The order of the low levels of LiHe₂⁵⁺ (isosceles triangle with apex angle 120°, R = 2 bohr)

Two electrons move in the continuum around fixed nuclei: He(1) and He(2) are each a distance R from Li, at an angle of 120°, where R = 2. In atomic units Ĥ = h₁ + h₂ + 1/r₁₂, with h = −∇²/2 − 2/r_He(1) − 3/r_Li − 2/r_He(2). Energies omit the nuclear repulsion, 2·6/2 + 4/3.464 ≈ 7.155. The point group is C2v, with He(1) at (0, 1.73, −0.43), Li at (0, 0, 0.57) and He(2) at (0, −1.73, −0.43). Levels are numbered 1¹A₁, 2¹A₁, … in each sector. How much of their order can be proved?

Bounds are rounded outwards (lower ones down, upper ones up). Gaps come from the printed numbers.

The states of h below −1.14 are counted by the eigenvalues above 1 of its Birman–Schwinger kernel. Expanding that in 1950 Sturmians, with a bound on the rest, shows that eigenvalue number 29 is at most 0.991, so there are only 28: 12×a₁ + 7×b₂ + 6×b₁ + 3×a₂. Gaussian orbitals |i⟩ approximate those, and 3×b₂ + 4×a₁ + 2×b₁ + a₂ more allow for correlation. Bounds on their residuals prove h ≥ Σ eᵢ|i⟩⟨i| − 1.14(1 − P), where P projects on all 38. These are the main ones used below, with their radius about the centre of charge, their mean inverse distance from each kind of centre (which shows where they sit) and their e:

orbital | √⟨r²⟩ | ⟨1/r_He(1)⟩ | ⟨1/r_Li⟩ | e
1a₁ | 0.796 | 0.51 | 2.99 | −6.522
1b₂ | 1.80 | 1.14 | 0.57 | −4.182
2a₁ | 1.80 | 1.13 | 0.62 | −4.154
1b₁ | 1.57 | 0.48 | 0.83 | −2.932
3a₁ | 1.6 | 0.59 | 0.81 | −2.905
2b₂ | 1.7 | 0.64 | 0.85 | −2.702
4a₁ | 2.0 | 0.49 | 0.88 | −2.551
1a₂ | 2.2 | 0.51 | 0.50 | −2.191
5a₁ | 2.3 | 0.49 | 0.58 | −2.147
3b₂ | 2.5 | 0.52 | 0.49 | −2.039

Without repulsion a configuration has its bare energy, the sum of its e. A state with an electron outside P is only known to lie above −6.522 − 1.14 = −7.662, a ceiling on every bound from these orbitals. Bazley's projection restores part of the repulsion: by Cauchy–Schwarz, 1/r₁₂ is at least the operator that is (Q r₁₂ Q)⁻¹ on a set Q of configurations and 0 elsewhere, so that replacement lowers every level. Here Q holds all 1444 products, and the true Ĥ in the same space gives upper bounds (38 s). Each gap is relative to the level's distance below the one-electron ion at −6.509.

level | leading configuration (uncertified) | its bare energy | lower | upper | gap
1¹A₁ | (1a₁)² 95% | −6.522 − 6.522 = −13.044 | −11.482 | −11.313 | 3.5%
1³B₂ | 1a₁ 1b₂ 99% | −6.522 − 4.182 = −10.704 | −10.170 | −10.112 | 1.6%
1¹B₂ | 1a₁ 1b₂ 98% | −6.522 − 4.182 = −10.704 | −10.154 | −10.092 | 1.7%
1³A₁ | 1a₁ 2a₁ over 99% | −6.522 − 4.154 = −10.676 | −10.146 | −10.088 | 1.6%
2¹A₁ | 1a₁ 2a₁ 95% | −6.522 − 4.154 = −10.676 | −10.094 | −10.013 | 2.3%
1³B₁ | 1a₁ 1b₁ 95% | −6.522 − 2.932 = −9.454 | −8.775 | −8.747 | 1.3%
2³A₁ | 1a₁ 3a₁ 94% | −6.522 − 2.905 = −9.427 | −8.773 | −8.740 | 1.5%
1¹B₁ | 1a₁ 1b₁ 91% | −6.522 − 2.932 = −9.454 | −8.721 | −8.677 | 2.0%
3¹A₁ | 1a₁ 3a₁ 89% | −6.522 − 2.905 = −9.427 | −8.720 | −8.675 | 2.1%
2³B₂ | 1a₁ 2b₂ 95% | −6.522 − 2.702 = −9.224 | −8.542 | −8.502 | 2.0%
3³A₁ | 1a₁ 4a₁ 96% | −6.522 − 2.551 = −9.073 | −8.477 | −8.445 | 1.7%
2¹B₂ | 1a₁ 2b₂ 88% | −6.522 − 2.702 = −9.224 | −8.473 | −8.414 | 3.1%
4¹A₁ | 1a₁ 4a₁ 84% | −6.522 − 2.551 = −9.073 | −8.399 | −8.337 | 3.4%
1³A₂ | 1a₁ 1a₂ 97% | −6.522 − 2.191 = −8.713 | −8.247 | −8.222 | 1.5%
1¹A₂ | 1a₁ 1a₂ 97% | −6.522 − 2.191 = −8.713 | −8.246 | −8.219 | 1.6%
4³A₁ | 1a₁ 5a₁ 86% | −6.522 − 2.147 = −8.669 | −8.191 | −8.161 | 1.8%
5¹A₁ | 1a₁ 5a₁ 75% | −6.522 − 2.147 = −8.669 | −8.154 | −8.101 | 3.3%
3³B₂ | 1a₁ 3b₂ 91% | −6.522 − 2.039 = −8.561 | −8.119 | −8.088 | 2.0%
3¹B₂ | 1a₁ 3b₂ 83% | −6.522 − 2.039 = −8.561 | −8.107 | −8.067 | 2.6%

The same calculation puts every other level at −8.036 or above, so exactly 10·1 + 9·3 = 37 states lie lower, counting each level's spin and spatial degeneracy. The proved order is 1¹A₁ < {1³B₂, 1¹B₂, 1³A₁, 2¹A₁} < {1³B₁, 2³A₁} < {1¹B₁, 3¹A₁} < 2³B₂ < {3³A₁, 2¹B₂} < 4¹A₁ < {1³A₂, 1¹A₂} < 4³A₁ < {5¹A₁, 3³B₂, 3¹B₂}, with chains of overlapping enclosures in braces. Within braces, 1³B₂ lies below 2¹A₁. Repulsion puts 2³A₁ below 1¹B₁, although 1a₁ 3a₁ starts 0.027 above 1a₁ 1b₁.

Separate Temple–Lehmann bounds with correlated Gaussians narrow 1¹A₁ to [−11.3245451, −11.3245305], 1³B₂ to [−10.1140187, −10.1139910], 1¹B₂ to [−10.0946190, −10.0945869] and 2¹A₁ to [−10.01763, −10.01747]. That sharpens the order to 1¹A₁ < {1³A₁, 1³B₂, 1¹B₂} < 2¹A₁ < {1³B₁, 2³A₁} < {1¹B₁, 3¹A₁} < 2³B₂ < {3³A₁, 2¹B₂} < 4¹A₁ < {1³A₂, 1¹A₂} < 4³A₁ < {5¹A₁, 3³B₂, 3¹B₂}. Within braces, 1³B₂ lies below 1¹B₂.

Where one configuration makes up at least half of both a triplet and a singlet of the same symmetry, the best of these enclosures test Hund's rule. The means are those of the pure configuration in each spin:

configuration | levels | ⟨r₁₂⟩ | ⟨1/r₁₂⟩ | singlet − triplet | lower level
1a₁ 1b₂ | 1³B₂, 1¹B₂ | 1.99, 1.95 | 0.556, 0.587 | [0.0193720, 0.0194318] | triplet
1a₁ 2a₁ | 1³A₁, 2¹A₁ | 2.00, 1.96 | 0.550, 0.618 | [0.07037, 0.12853] | triplet
1a₁ 1b₁ | 1³B₁, 1¹B₁ | 1.60, 1.49 | 0.743, 0.871 | [0.026, 0.098] | triplet
1a₁ 3a₁ | 2³A₁, 3¹A₁ | 1.68, 1.58 | 0.715, 0.838 | [0.020, 0.098] | triplet
1a₁ 2b₂ | 2³B₂, 2¹B₂ | 1.67, 1.57 | 0.741, 0.889 | [0.029, 0.128] | triplet
1a₁ 4a₁ | 3³A₁, 4¹A₁ | 1.83, 1.79 | 0.639, 0.799 | [0.046, 0.140] | triplet
1a₁ 1a₂ | 1³A₂, 1¹A₂ | 2.27, 2.27 | 0.498, 0.505 | [−0.024, 0.028] | undecided
1a₁ 5a₁ | 4³A₁, 5¹A₁ | 2.39, 2.36 | 0.523, 0.581 | [0.007, 0.090] | triplet
1a₁ 3b₂ | 3³B₂, 3¹B₂ | 2.45, 2.44 | 0.481, 0.503 | [−0.019, 0.052] | undecided